How low can the lattice energy of rigid-ion ZnFI be, over all crystal structures?

Ions are modelled as classical hard spheres with central point charges: Zn²⁺ of radius 0.6 Å, F⁻ of radius 1.35 Å and I⁻ of radius 2.2 Å. Two ions that don't overlap have the energy Z_i Z_j/r, with r in Å, so the unit is e²/(4πε₀ Å), about 14.4 eV. The radii only define a model, which needn't reproduce a real compound. Bound E₀, the infimum of the Ewald energy per formula unit over all periodic arrangements with the composition ZnFI, at any density and with any cell.

Bounds are rounded outwards (lower ones down, upper ones up), and the separate crystals' energies up. Gaps come from the printed bounds, as does the final percentage saved, which is rounded up.

Onsager spreads each charge over its ion's surface. By Newton's theorem no pair energy changes, and the total with the self-energies Z²/(2R) is a nonnegative field energy. So E₀ ≥ −(4/0.6 + 1/1.35 + 1/2.2)/2 ≈ −(6.6667 + 0.7407 + 0.4545)/2 ≥ −3.94. Shells of like sign may overlap, since that only lowers their repulsion. So the cations' shells can grow by δ if the anions' shrink by δ. The best δ solves 4/(0.6 + δ)² = 1/(1.35 − δ)² + 1/(2.2 − δ)², and δ = 0.66 gives E₀ ≥ −(4/1.26 + 1/0.69 + 1/1.54)/2 ≈ −(3.1746 + 1.4493 + 0.6494)/2 ≥ −2.637.

The contact distances are Zn–Zn 1.2, Zn–F 1.95, Zn–I 2.8, F–F 2.7, F–I 3.55, I–I 4.4, and the radius ratios are 0.44 and 0.27. Each structure type (or its antitype) below has its free parameters tuned within a range and is shrunk until ions touch. Only the nearest shells are listed.
type | F around Zn | I around Zn | touching, to 0.5% | volume (Å³) | E, at most
PbFCl (c/a = 1.97) | 4 at 2.50, 8 at 5.06 | 4 at 3.50, 1 at 3.97 | F–I, I–I | 84.2 | −1.700
half-Heusler | 4 at 3.07, 12 at 5.89 | 4 at 3.07, 12 at 5.89 | F–I | 89.5 | −1.638
The first is P4/nmm (origin choice 1) with a = 4.401 and c/a = 1.974, Zn at (0, 1/2, 0.136), F at (0, 0, 0), I at (0, 1/2, 0.679). Separate crystals, (1/2) ZnF₂ (rutile type, −2.444 each) + (1/2) ZnI₂ (ideal cristobalite type, −1.590 each), give −2.017, which is lower.
The PbFCl type lies 0.937 above the better smearing bound. No shells overlap in it, so all of that is field energy.

More generally, replace each pair energy by a smooth h_ij(r) that is no larger beyond contact. If the matrix of Fourier transforms ĥ_ij(k) is positive semidefinite, the sum of h over all pairs and self-pairs is a sum of squares over k, so E₀ ≥ −[h_ZnZn(0) + h_FF(0) + h_II(0)]/2. A semidefinite program takes h_ij as a Gaussian-smoothed pair energy plus a polynomial in r² times a Gaussian, and interval arithmetic verifies it. Its dual is the relaxed optimum, a set of neighbour shells (uncertified, and counted only above 0.02 neighbours) that no crystal need have. Gaps are relative to the best lattice energy found.
method | F touching Zn | I touching Zn | h_ZnZn(0), h_FF(0), h_II(0) | lower bound | gap | seconds (per Gaussian width)
ionic radii | – | – | 6.667, 0.741, 0.455 | −3.94 | 95% | –
shifted radii | – | – | 3.175, 1.449, 0.649 | −2.637 | 31% | –
degree 3 | 4.19 | 3.09 | 2.3510, 1.5082, 0.6874 | −2.274 | 13% | 1.3
degree 7 | 3.5 | 2.35 | 2.305, 1.420, 0.646 | −2.186 | 8.4% | 2.5
degree 15 | 3.44 | 2.26 | 2.315, 1.399, 0.637 | −2.176 | 7.9% | 4.5
degree 23 | 3.44 | 2.26 | 2.3151, 1.3979, 0.6374 | −2.176 | 7.9% | 6.4
So −2.176 ≤ E₀ ≤ −2.017.

nearest shells | relaxed optimum | PbFCl type
Zn around Zn | 8.74 at 3.85, 7.21 at 4.86 | 4 at 3.91, 4 at 4.40
F around Zn | 3.44 at 1.95, 12.3 at 3.95 | 4 at 2.50, 8 at 5.06
I around Zn | 2.26 at 2.80, 6.02 at 4.81 | 4 at 3.50, 1 at 3.97
F around F | 9.2 at 2.70, 11.1 at 4.17 | 4 at 3.11, 4 at 4.40
I around F | 6.51 at 3.55, 4.26 at 5.05 | 4 at 3.55, 8 at 5.66
I around I | 5.7 at 5.94, 9.14 at 8.28 | 8 at 4.40, 4 at 6.22
Without the hard cores between like charges, the bound falls to −2.377, and the optimum has F–F pairs at 1.83 and F–I pairs at 2.88.

So forming ZnFI from the separate crystals above can save at most 7.9% of their lattice energy.